A two-dimensional donor in a magnetic field, with a flux line: moment bounds

In effective atomic units H = ½(p + A)² − 1/r in the continuum plane, with A_φ = ½r + (1/3)/r and no spin. Enclose E, the lowest level that goes as e^(imφ) with m = 0 and vanishes at the origin.

Bounds are rounded outwards (lower ones down, upper ones up). Gaps and percentages come from the printed numbers.

The radial potential is (1/18)/r² − 1/r + 1/6 + 0.125r². Without the charge, the lowest radial function is g = r^(1/3) exp(−0.25r²), at 5/6. Write E = 5/6 − b. Then b > 0, and dropping the r² term gives b ≤ 104/75.

The true radial function ψ is positive, so μⱼ = ∫rʲgψ dr are moments of a positive measure. Testing the equation against rʲg gives (b + ½j)μⱼ₊₁ = μⱼ + ½j(j + 2/3)μⱼ₋₁. From μ₀ = 1,
  μ₁ = 1/b
  μ₂ = (μ₁ + (5/6)μ₀)/(b + 0.5) = (6 + 5b)/[3b(1 + 2b)]
  μ₃ = (μ₂ + (8/3)μ₁)/(b + 1) = (14 + 21b)/[3b(1 + 2b)(1 + b)]
  μ₄ = (μ₃ + (11/2)μ₂)/(b + 1.5) = (94 + 163b + 55b²)/[3b(1 + 2b)(1 + b)(3 + 2b)]
  μ₅ = (μ₄ + (28/3)μ₃)/(b + 2) = (1458 + 3037b + 1341b²)/[9b(1 + 2b)(1 + b)(3 + 2b)(2 + b)]
  μ₆ = (μ₅ + (85/6)μ₄)/(b + 2.5) = (18896 + 41774b + 25887b² + 4675b³)/[9b(1 + 2b)(1 + b)(3 + 2b)(2 + b)(5 + 2b)]

So every Hankel determinant of the moments is positive. Each is cleared of positive factors here, and solved within the interval left so far.
  μ₀μ₂ − μ₁²: −3 + 5b² > 0, so b ≥ 0.77459.
  μ₁μ₃ − μ₂²: 6 + 51b + 41b² − 25b³ > 0, which gains nothing at this precision.
  3×3, from μ₀ to μ₄: 18 − 45b − 1482b² − 3306b³ − 616b⁴ + 2818b⁵ + 1400b⁶ > 0, so b ≥ 1.1068.
  3×3, from μ₁ to μ₅: 3276 + 46836b + 212847b² + 378282b³ + 204400b⁴ − 140794b⁵ − 187370b⁶ − 52200b⁷ > 0, so b ≤ 1.3217.
  4×4, from μ₀ to μ₆: 1649268 + 19863036b + 90441117b² + 192263004b³ + 125130132b⁴ − 279291816b⁵ − 680635088b⁶ − 525909160b⁷ + 26953952b⁸ + 325399856b⁹ + 230392748b¹⁰ + 69593600b¹¹ + 8008000b¹² > 0, so b ≥ 1.2060.

To illustrate, take b a little off the final result. At b = 1.24, μ₁ to μ₇ are 0.80645161, 0.94240514, 1.3807780, 2.3956227, 4.7169396, 10.335542 and 24.687343, and the matrix from μ₁ has pivots 0.806, 0.279, 0.165 and −0.17. So that is excluded.

Exact root isolation continues this, with abs(b) taken at the last upper bound:
last moment | degree in b | b ≥ | b ≤ | gap/abs(b) | seconds
μ₂ | 2 | 0.77 | 1.39 | 0.51 | <0.001
μ₃ | 3 | 0.77 | 1.39 | 0.51 | <0.001
μ₄ | 6 | 1.10 | 1.39 | 0.24 | 0.002
μ₅ | 7 | 1.10 | 1.33 | 0.19 | 0.004
μ₆ | 12 | 1.20 | 1.33 | 0.11 | 0.006
μ₇ | 14 | 1.206 | 1.234 | 0.023 | 0.007
μ₈ | 20 | 1.221 | 1.234 | 0.011 | 0.01
μ₉ | 22 | 1.2218 | 1.2248 | 0.0025 | 0.01
μ₁₀ | 30 | 1.2236 | 1.2248 | 9.8e-4 | 0.03
μ₁₁ | 33 | 1.22368 | 1.22397 | 2.4e-4 | 0.05
μ₁₂ | 42 | 1.223865 | 1.223966 | 8.3e-5 | 0.1
μ₁₃ | 45 | 1.223865 | 1.223892 | 2.2e-5 | 0.1
μ₁₄ | 56 | 1.2238827 | 1.2238916 | 7.3e-6 | 0.2
So −0.3905583 ≤ E ≤ −0.3905493. First-order theory gives b ≈ √0.5·Γ(5/6)/Γ(4/3) ≈ 0.8938, which understates the binding by 27%.